The ground-state spin of Mn₈Cr₂ as a 10-site fragment of the face-centred cubic lattice

Sites 1, 6 are Cr³⁺ (s = 3/2); sites 2, 3, 4, 5, 7, 8, 9, 10 are Mn²⁺ (s = 5/2). H = Σ J Sᵢ·Sⱼ over 16 bonds (model values, cm⁻¹):
J = 8 on 1–4, 1–5, 6–7, 6–8
J = 6 on 2–9, 3–10
J = 3 on 2–4, 2–7, 3–5, 3–8, 4–7, 4–9, 5–8, 5–10, 7–9, 8–10
Without diagonalizing, which total spin from 0 to 23 has the least energy E(S)? M is the total Sᶻ.

Bounds are rounded outwards (lower ones down, upper ones up). Differences and the percentage come from the printed bounds.

Lieb–Mattis fails on the loop 2–4–7–2, with its 3 antiferromagnetic bonds. A best collinear state turns 2…6 down and frustrates 2–4, 3–5, 7–9, 8–10, for an energy −382.5 + 2×75 = −232.5 and |M| = 0.

S(A) sums the spins on the sites A, and a ⊗ b → c gives the sizes of two spins and of their sum. In a coupled state Sᵢ acts as gᵢS(A) (projection theorem), with g = 1 at first. Joining A to B adds the energy K times the product S(A)·S(B), where K = Σ J gᵢgⱼ over the bonds between them:
  Align S(4,5) to 5: g = 1/2.
  Align S(7,8) to 5: g = 1/2.
  S₃ with S₁₀, 5/2 ⊗ 5/2 → 0: product (0 − 8.75 − 8.75)/2 = −8.75, K = 6, energy −52.5.
  S₂ with S₉, 5/2 ⊗ 5/2 → 0: product (0 − 8.75 − 8.75)/2 = −8.75, K = 6, energy −52.5.
  S₁ with S(4,5), 3/2 ⊗ 5 → 7/2: product (15.75 − 3.75 − 30)/2 = −9, K = 2×8×(1/2) = 8, energy −72; g scales by (3.75 − 9)/15.75 = −1/3 and 4/3.
  S₆ with S(7,8), 3/2 ⊗ 5 → 7/2: product (15.75 − 3.75 − 30)/2 = −9, K = 2×8×(1/2) = 8, energy −72; g scales by (3.75 − 9)/15.75 = −1/3 and 4/3.
  S(1,4,5) with S(6,7,8), 7/2 ⊗ 7/2 → 0: product (0 − 15.75 − 15.75)/2 = −15.75, K = 2×3×(2/3)×(2/3) = 8/3, energy −42.
So min E ≤ −2×52.5 − 2×72 − 42 = −291, with S = 0. A matrix-product state certifies E(0) ≤ −292.76. Any sector with a lower bound above that is out.

Split H − 12M into solvable pieces, whose minima add up to a lower bound. M′ is a piece's own M:
  3 S₁·S₄ − 6M′ is least at 3/2 ⊗ 5/2 → 1: 3×(−5.25) − 6×1 = −21.75; likewise S₁·S₅, S₆·S₇ and S₆·S₈
  3 S₂·S₉ − 6M′ is least at 5/2 ⊗ 5/2 → 1: 3×(−7.75) − 6×1 = −29.25; likewise S₃·S₁₀
  5 S₁·S(4,5) is least at 3/2 ⊗ 5 → 7/2: 5×(−9) = −45; likewise S₆·S(7,8)
  1.5 S(2,4,7,9)² − 6M′ is least at spin 1: 1.5×2 − 6×1 = −3; likewise S(3,5,8,10)²
Bonds in several pieces get their full J: 5 + 3 = 8 on 1–4; 2×3 = 6 on 2–9 (and bonds equivalent by symmetry). The pieces' fields total 2×6 = 12 on every site. Subtract the squares' s(s+1) terms, 105. The sum is −4×21.75 − 2×29.25 − 2×45 − 2×3 − 105 = −346.5, so at M = S, E(S) ≥ −346.5 + 12S. That reaches −292.76 at S ≈ 4.48, and excludes S ≥ 5.

A moment bound minimizes ⟨H⟩ requiring only ⟨O†O⟩ ≥ 0 for spin polynomials O of a given degree (at degree 3, scalars and vectors on connected sites), and that S² acts as S(S+1) in the moments used. Optimality adds two facts about a sector's lowest state: ⟨[H, Sᵢ·Sⱼ×Sₖ]⟩ = 0, and ⟨[O, [H, O]]⟩ ≥ 0 for O = Σ c Sᵢ·Sⱼ. Certified bounds on E(S) (costs are for S = 0), with a dash where one wasn't run:
S | multiplets | degree 1 (11 moments, <0.1 s) ≥ | degree 2 (164, 0.1 s) ≥ | + optimality (164, 0.2 s) ≥ | + degree 3 (590, 0.6 s) ≥ | trial ≤
0 | 37,141 | −340.81 | −293.04 | −292.90 | −292.77 | −292.76
1 | 107,645 | −338.61 | −290.66 | −290.54 | −290.36 | −290.31
2 | 167,425 | −334.21 | −285.82 | – | – | –
3 | 211,225 | −327.61 | −278.68 | – | – | –
4 | 236,209 | −318.80 | −269.29 | – | – | –
The spins not listed are already excluded.

Degree 1 removes none; degree 2 removes S = 1 to 4. E(0) is enclosed to 0.01 cm⁻¹ (0.0034% of 292.76). So the ground state has S = 0, as the collinear state suggests. The lowest level of another spin lies between −290.36 + 292.76 = 2.4 and −290.31 + 292.77 = 2.46 cm⁻¹ higher.

Uncertified, symmetrized ⟨Sᵢ·Sⱼ⟩ at S = 0 in the last relaxation (trial state in brackets), for one bond of each symmetry class: −4.46 (−4.46) on 1–4, 0.00 (0.00) on 2–4, −8.75 (−8.75) on 2–9, −7.49 (−7.49) on 4–7.